An electron on a dipole of charges ±1 at a separation of 1.5 in a magnetic field of 5: a lower bound from the local energy, built term by term

An electron moves around two fixed point charges on the z axis: A, of charge 1, at z = −0.75, and B, of charge −1, at z = 0.75. Its distances are a from A, b from B and ρ from the axis. A magnetic field of strength 5 is parallel to z. In the symmetric gauge, and with spin left out, it adds 5²/8 times the squared distance from the axis. E is the lowest level with angular momentum 0 about the z axis. In atomic units, without the constant Coulomb energy between A and B,
  H = −∇²/2 + V, with V = −1/a + 1/b + 25ρ²/8.
A large variational calculation gives E ≈ 1.77664 (computed), and the continuum starts at 2.5. The task is to prove a lower bound without a basis set.

Use the prolate spheroidal coordinates λ = 2(a + b)/3 and μ = 2(a − b)/3, and let p = λ² − μ², so that λ ≥ 1, −1 ≤ μ ≤ 1 and V = 225(1 − μ²)(λ² − 1)/128 + 8μ/(3p). The lowest state is unique and has no nodes, so it is a function of λ and μ. With Δ = ∇²,
  |∇λ|² = 16(λ² − 1)/(9p), |∇μ|² = 16(1 − μ²)/(9p), ∇λ·∇μ = 0, Δλ = 32λ/(9p), Δμ = −32μ/(9p).

The local energy of φ = exp(−S) is
  W = Hφ/φ = V + ΔS/2 − |∇S|²/2.
For any state ψ of this form, integration by parts gives ⟨ψ|H − W|ψ⟩ = ∫|∇ψ − ψ∇φ/φ|²/2 ≥ 0, so E ≥ inf W (Barta's inequality). Here S must be finite inside the region. It may have cusps, but no kink across a surface, which would add a delta function to W. W is concave in the coefficients of S, so optimizing them is a convex problem with one constraint for each configuration, and only a few constraints are active. Adding a multiple of f to S changes W at the rate Δf/2 − ∇S·∇f. It can raise the best bound by at most its coefficient times the sum of these rates, weighted by the active constraints' Lagrange multipliers. Limits are for ε → 0⁺. Where W diverges, the constraint is that its leading coefficient is not negative, and the rates are those of that coefficient. The rates use the printed coefficients. Multipliers and optimized values are only computed. The multipliers add up to 1, apart from those where W diverges, and negligible ones are left out. “Proved” means that W ≥ the bound, with its denominators cleared, was verified rigorously for all configurations by Bernstein subdivision. Proved bounds are rounded down, and the gaps and their percentages come from the bounds and E as printed.

Start with S = αλ + βμ, for which
  W = −8α²(λ² − 1)/(9p) − 8β²(1 − μ²)/(9p) + 225(1 − μ²)(λ² − 1)/128 + 16αλ/(9p) + 8(3 − 2β)μ/(9p).
With β = 1 and α = 0.6, E ≥ −0.4 is proved, which leaves a gap of 2.2 to the computed E.
At the optimum, the active constraints are:
  (1) λ = 300, μ = 1 (on the axis, 220 from B): multiplier 0.75
  (2) λ = 1, μ = −0.62 (between A and B, 0.29 from A): W = −8β²/9 + 40000α/13851 + 24800β/13851 − 12400/4617, multiplier 0.25
Constraint (1) lies on μ = 1, where
  W = −8α²/9 + 8(3 − 2β)/(9(λ² − 1)) + 16αλ/(9(λ² − 1)).

Each new term comes from a scan of simple ones, with constants sized from the variational wave function. Every candidate in turn is added, with all the coefficients roughly optimized, and one is picked by how much of the gap it closes, with a penalty for a long Δf. The other candidates shown are sampled afterwards, favouring those that gain, but leaving out any that beat it or nearly tie. Pairs of the candidates shown are tried too, though some may be skipped. A pair is kept only if it looks clearly better than those tried that include the term picked and have no tiny coefficient. The search also tries dropping a term that it added earlier, or changing any constant in it. These tries are reported only when they are adopted.

Round 1. About 70 candidates are tried for a term γf, including these:
  f = 1/(3 + λ + μ), Δf = −32/(3(3 + λ + μ)³(λ + μ)).
  f = λ²(1 − μ²), Δf = −32(1 − 2λ² − μ²)/(9p).
  f = (1 − μ²)(λ² − 1), Δf = 64/9.
  f = μ²/λ, Δf = 32(1/λ − μ²/λ³ − 3μ²/λ)/(9p).
  f = ln(2 + μ), Δf = (16(μ² − 1)/(2 + μ)² − 32μ/(2 + μ))/(9p).
With all the coefficients optimized again:
  f | rates at (1), (2) | weighted sum | best γ | bound
  1/(3 + λ + μ) | 0.000012, −0.21 | −0.052 | −4.3 | −0.09
  λ²(1 − μ²) | 3.6, 1.8 | 3.2 | 0.47 | 1.11
  (1 − μ²)(λ² − 1) | 3.6, 3.6 | 3.6 | 0.49 | 1.39
  μ²/λ | 0.000012, 0.65 | 0.16 | no gain (meaning under about 1% of what is left to gain)
  ln(2 + μ) | −0.0000066, −0.46 | −0.12 | no gain
Keep (1 − μ²)(λ² − 1), so that S = αλ + βμ + γ(1 − μ²)(λ² − 1).
With γ = 0.5, β = 0.9 and α = 0.6, E ≥ 1.38 is proved, which leaves a gap of 0.40.
At the optimum, the active constraints are:
  (1) λ = 1.45, μ = −0.73 (0.54 from A): multiplier 0.97
  (2) λ = 500, μ = 1 (on the axis, 370 from B): multiplier 0.03
  (3) λ = 1, μ = ε − 1 (at A): εW → 8α/9 + 8β/9 − 4/3, multiplier 0.052

Round 2. About 70 candidates are tried for a term δf, including these:
  f = ln(2 + μ).
  f = ln(10 + λ²), Δf = (32(3λ² − 1)/(10 + λ²) + 64(λ² − λ⁴)/(10 + λ²)²)/(9p).
  f = 1/(3 + λ + μ).
  f = λμ³, Δf = 32λ(3μ − 5μ³)/(9p).
With all the coefficients optimized again:
  f | rates at (1), (2), (3) | weighted sum | best δ | bound
  ln(2 + μ) | −0.22, −0.0000024, 0.89 | −0.17 | −0.81 | 1.45
  ln(10 + λ²) | 0.079, −0.0043, 0.16 | 0.085 | 1.9 | 1.49
  1/(3 + λ + μ) | 0.037, 0.0000042, −0.20 | 0.025 | 0.88 | 1.40
  λμ³ | −1.9, −1.1, 1.8 | −1.8 | −0.13 | 1.54
Keep λμ³, so that S = αλ + βμ + γ(1 − μ²)(λ² − 1) + δλμ³.
With δ = −0.12, γ = 0.54, β = 1.2 and α = 0.54, E ≥ 1.53 is proved, which leaves a gap of 0.25.
At the optimum, the active constraints are:
  (1) λ = 1.53, μ = −0.58 (0.71 from A): multiplier 0.62
  (2) λ = 500, μ = −1 (on the axis, 370 from A): multiplier 0.29
  (3) λ = 1, μ = 0.04 (between A and B, 0.72 from B): multiplier 0.09
  (4) λ = 1, μ = ε − 1 (at A): εW → 8α/9 + 8β/9 + 16δ/9 − 4/3, multiplier 0.63
Constraint (2) lies on μ = −1, where
  W = 32γ/9 − 8(α − δ)²/9 + 8(2β − 3)/(9(λ² − 1)) + 16(α + 2δ)λ/(9(λ² − 1)).

Round 3. About 70 candidates are tried for a term ηf, including these:
  f = (1 − μ²)(λ² − 1)/(2 + λ), Δf = (64(λ² − μ²)/(2 + λ) + 96(λ − λ³ − λμ² + λ³μ²)/(2 + λ)² + 32(1 − 2λ² − μ² + λ⁴ + 2λ²μ² − λ⁴μ²)/(2 + λ)³)/(9p).
  f = μ³, Δf = 32(μ − 2μ³)/(3p).
  f = ln(1 + λ²), Δf = (32(3λ² − 1)/(1 + λ²) + 64(λ² − λ⁴)/(1 + λ²)²)/(9p).
  f = μ⁶, Δf = 32(5μ⁴ − 7μ⁶)/(3p).
With all the coefficients optimized again:
  f | rates at (1), (2), (3), (4) | weighted sum | best η | bound
  (1 − μ²)(λ² − 1)/(2 + λ) | −0.73, 0.0071, 1.2, 0 | −0.34 | −0.69 | 1.623
  μ³ | −1.6, 0.000021, 0.20, 2.7 | 0.73 | 0.39 | 1.646
  ln(1 + λ²) | −0.71, −0.0047, 1.8, 0.89 | 0.28 | 0.12 | 1.571
  μ⁶ | 1.2, −0.000043, 0.000067, −5.3 | −2.6 | −0.034 | 1.605
Keep μ³, so that S = αλ + βμ + γ(1 − μ²)(λ² − 1) + δλμ³ + ημ³.
With η = 0.4, δ = −0.44, γ = 0.67, β = 1.05 and α = 0.22, E ≥ 1.642 is proved, which leaves a gap of 0.13.
At the optimum, the active constraints are:
  (1) λ = 1.56, μ = −0.57 (0.74 from A): multiplier 0.58
  (2) λ = 1.59, μ = −1 (on the axis, 0.44 from A): multiplier 0.33
  (3) λ = 1, μ = −0.5 (between A and B, 0.38 from A): multiplier 0.09
Constraint (3) lies on λ = 1, where
  W = 32γ/9 + 16(δ + η)μ/3 + 16α/(9(1 − μ²)) + 8(3 − 2β)μ/(9(1 − μ²)) − 16(2δ + 3η)μ³/(9(1 − μ²)) − 8(β + 3δμ² + 3ημ²)²/9.

Round 4. About 70 candidates are tried for a term ζf, including these:
  f = ln(0.5 + λ), Δf = (32λ/(0.5 + λ) − 16(λ² − 1)/(0.5 + λ)²)/(9p).
  f = ln(1 + λ² − μ²), Δf = (64(λ² − μ² − λ⁴ + μ⁴)/(1 + λ² − μ²)² − 32(2 − 3λ² − 3μ²)/(1 + λ² − μ²))/(9p).
  f = ln(2 + μ²), Δf = (32(1 − 3μ²)/(2 + μ²) + 64(μ⁴ − μ²)/(2 + μ²)²)/(9p).
  f = λ², Δf = 32(3λ² − 1)/(9p). It makes ε²W → −32ζ²/9 at λ = 1/ε + 1, μ = 1, so ζ = 0.
  f = ln(10 + λ² − μ²), Δf = (64(λ² − μ² − λ⁴ + μ⁴)/(10 + λ² − μ²)² − 32(2 − 3λ² − 3μ²)/(10 + λ² − μ²))/(9p).
  f = ln(1 + λ²).
With all the coefficients optimized again:
  f | rates at (1), (2), (3) | weighted sum | best ζ | bound
  ln(0.5 + λ) | −0.51, 0.12, 1.6 | −0.11 | −0.24 | 1.670
  ln(1 + λ² − μ²) | −1.4, 1.1, 1.0 | −0.36 | −0.059 | 1.664
  ln(2 + μ²) | 0.46, −0.78, 0.89 | 0.090 | 0.22 | 1.663
  ln(10 + λ² − μ²) | −0.24, 0.48, 0.21 | 0.038 | 0.50 | 1.663
  ln(1 + λ²) | −0.83, 0.39, 2.4 | −0.14 | −0.20 | 1.673
Keep ln(1 + λ²), so that S = αλ + βμ + γ(1 − μ²)(λ² − 1) + δλμ³ + ημ³ + ζ ln(1 + λ²).
With ζ = −0.2, η = 0.35, δ = −0.4, γ = 0.651, β = 1.05 and α = 0.451, E ≥ 1.669 is proved, which leaves a gap of 0.11.

So far, S = 0.451λ + 1.05μ + 0.651(1 − μ²)(λ² − 1) − 0.4λμ³ + 0.35μ³ − 0.2 ln(1 + λ²)
gives E ≥ 1.669. The gap is 4.9% of the first one, and 15% of the binding energy. Optimized, all the terms give 1.673, and leaving out one that was added earlier would give:
  without (1 − μ²)(λ² − 1): −0.01
  without λμ³: 1.50
  without μ³: 1.57

The search went further. Those steps are left out, as each gained little or was not proved, but they did lead to a better bound. The best one proved is E ≥ 1.694, which leaves a gap of 0.083, and comes from
  S = 0.459λ + 1.165μ + 0.653(1 − μ²)(λ² − 1) − 0.425λμ³ + 0.4μ³ − 0.23 ln(1 + λ²) + 0.1μ² + 0.02μ²(1 − μ²)(λ² − 1).